Bounds on the spread of a π₃ hole in 4-aminobenzoic acid

4-Aminobenzoic acid, C₇H₇NO₂, has the SMILES Nc1ccc(C(=O)O)cc1, whose order numbers its heavy atoms. It is held planar, with these (y, z) in Å: N1 (−0.07, −3.08), C2 (−0.07, −1.70), C3 (−1.28, −0.98), C4 (−1.27, 0.41), C5 (−0.06, 1.12), C6 (−0.11, 2.59), O7 (−1.12, 3.27), O8 (1.13, 3.17), C9 (1.15, 0.40), C10 (1.15, −0.99), H on N1 (0.79, −3.60), H on N1 (−0.94, −3.59), H on O8 (0.95, 4.13). The other hydrogens lie on the outer bisectors, with C–H = 1.09 Å. Ĥ is the Coulomb Hamiltonian of 8 of its 12 valence π electrons (64 electrons in all are frozen) in 8 orbitals: π₃² π₄² π₅² π₆² of Hartree–Fock (RHF) in 6-31G, and the 4 virtual π combinations closest to the STO-3G space. Its rounded integrals define a finite-basis problem, not the continuum one. Energies are in eV, with totals counted from E(RHF) = −473.163 Eh. The Fock levels are π₃ −13.10 (42% on O8), π₄ −12.21 (31% on N1), π₅ −9.53 (27% each on C10 and C3), π₆ −8.25 (27% on C5), π₇ 4.45 (25% on C6), π₈ 6.16, π₉ 8.32 (31% on C6) and π₁₀ 12.60 (20% on C5). Percentages are uncertified weights of orbitals on atoms and, below, of vectors in excitations i → a of the RHF determinant (only the largest are listed).

ψ is the lowest of 1764 ¹A′ states (in Cs). An electron is suddenly removed from π₃. Bound the probability F(t) that the ion is left less than t above ψ, from k Lanczos steps on the normalized hole state. Their diagonal and off-diagonal elements a_k and b_k are fixed by its first 2k energy moments (ψ comes from an untimed, verified diagonalization). Bounds are rounded outwards. Widths are taken from the printed bounds; other table entries, intermediate steps and diagnostics use unrounded values.

The π₃ spin orbital has occupation 0.9894, and its hole spreads over 2352 ²A″ states with mean a₁ = 13.446, against Koopmans' 13.10. The variance, b₁² = 2.568², is 24% π₃ π₆ → π₇, 18% π₄ π₆ → π₇ and 11% π₃ π₄ → π₇. By Cantelli, F(9) ≤ 2.568²/(2.568² + 4.446²) ≈ 0.251 and F(21) ≥ 7.554²/(2.568² + 7.554²) ≈ 0.896.

With a₂ = 19.960 and b₂ = 5.267, the orthonormal polynomials at t = 15 are p₁ = 1.554/2.568 = 0.6051 and p₂ = (−4.960×0.6051 − 2.568)/5.267 = −1.0574. So a line at 15 can hold at most 1/(1 + 0.6051² + 1.0574²) ≈ 0.403. It does so when the Lanczos matrix is extended to 3×3 with the diagonal element 15 − 5.267×0.6051/(−1.0574) ≈ 18.0, which gives the rounded weights 0.5664 at 11.7, 0.4025 at 15 and 0.0311 at 24.7. By the Chebyshev–Markov–Stieltjes inequalities, its weight below t, without and with that line, encloses the true one: F(15) is in [0.566, 0.969]. No gap is needed.

The chain goes on with (a, b) = (27.5, 9.2), (39.9, 16.4), …, and 32 steps take 180 ms. The table bounds F(t), and its last row the most that any cell of a fine partition of the energy axis can hold:
t | k = 1 | k = 2 | k = 4 | k = 8 | k = 16 | k = 32
9 | [0, 0.251] | [0, 0.074] | [0, 0.010] | [0, 0.003] | [0, 0.001] | [0, 0.001]
11 | [0, 0.525] | [0, 0.314] | [0, 0.108] | [0, 0.058] | [0, 0.002] | [0, 0.001]
12 | [0, 0.760] | [0, 0.691] | [0, 0.620] | [0, 0.579] | [0, 0.030] | [0, 0.001]
13 | [0, 0.971] | [0.026, 0.939] | [0.310, 0.862] | [0.454, 0.831] | [0.765, 0.774] | [0.771, 0.772]
14 | [0.044, 1] | [0.326, 0.959] | [0.611, 0.885] | [0.673, 0.854] | [0.769, 0.776] | [0.771, 0.772]
15 | [0.267, 1] | [0.566, 0.969] | [0.704, 0.914] | [0.732, 0.884] | [0.770, 0.789] | [0.771, 0.772]
17 | [0.656, 1] | [0.764, 0.987] | [0.778, 0.979] | [0.788, 0.971] | [0.856, 0.943] | [0.903, 0.922]
21 | [0.896, 1] | [0.896, 1] | [0.936, 0.998] | [0.952, 0.995] | [0.968, 0.990] | [0.978, 0.987]
any one line | ≤ 1 | ≤ 0.93 | ≤ 0.83 | ≤ 0.80 | ≤ 0.78 | ≤ 0.78

Diagonalization (uncertified) finds the main lines 0.77 at 12.22 (74% π₃ hole), 0.042 at 15.80 (38% π₅ π₆ → π₈), 0.10 at 16.26 (21% π₅ π₆ → π₈) and 0.020 at 18.12 (21% π₃ π₆ → π₇). By k = 32, at least 22% of the π₃ hole is provably outside its strongest line.

For each hole, the same bounds on F at a window's two ends bound the weight in it:
hole | occupation | a₁ | b₁ | k | heaviest Ritz line | window | weight in it
π₃ | 0.989 | 13.45 | 2.57 | 32 | 0.771 at 12.22 | 10 to 14 | [0.770, 0.771]
π₄ | 0.987 | 12.48 | 2.91 | 32 | 0.796 at 11.25 | 9 to 13 | [0.797, 0.799]
π₅ | 0.969 | 10.04 | 2.44 | 32 | 0.941 at 9.45 | 7 to 11 | [0.940, 0.941]
π₆ | 0.975 | 8.64 | 2.88 | 32 | 0.947 at 8.00 | 6 to 10 | [0.946, 0.947]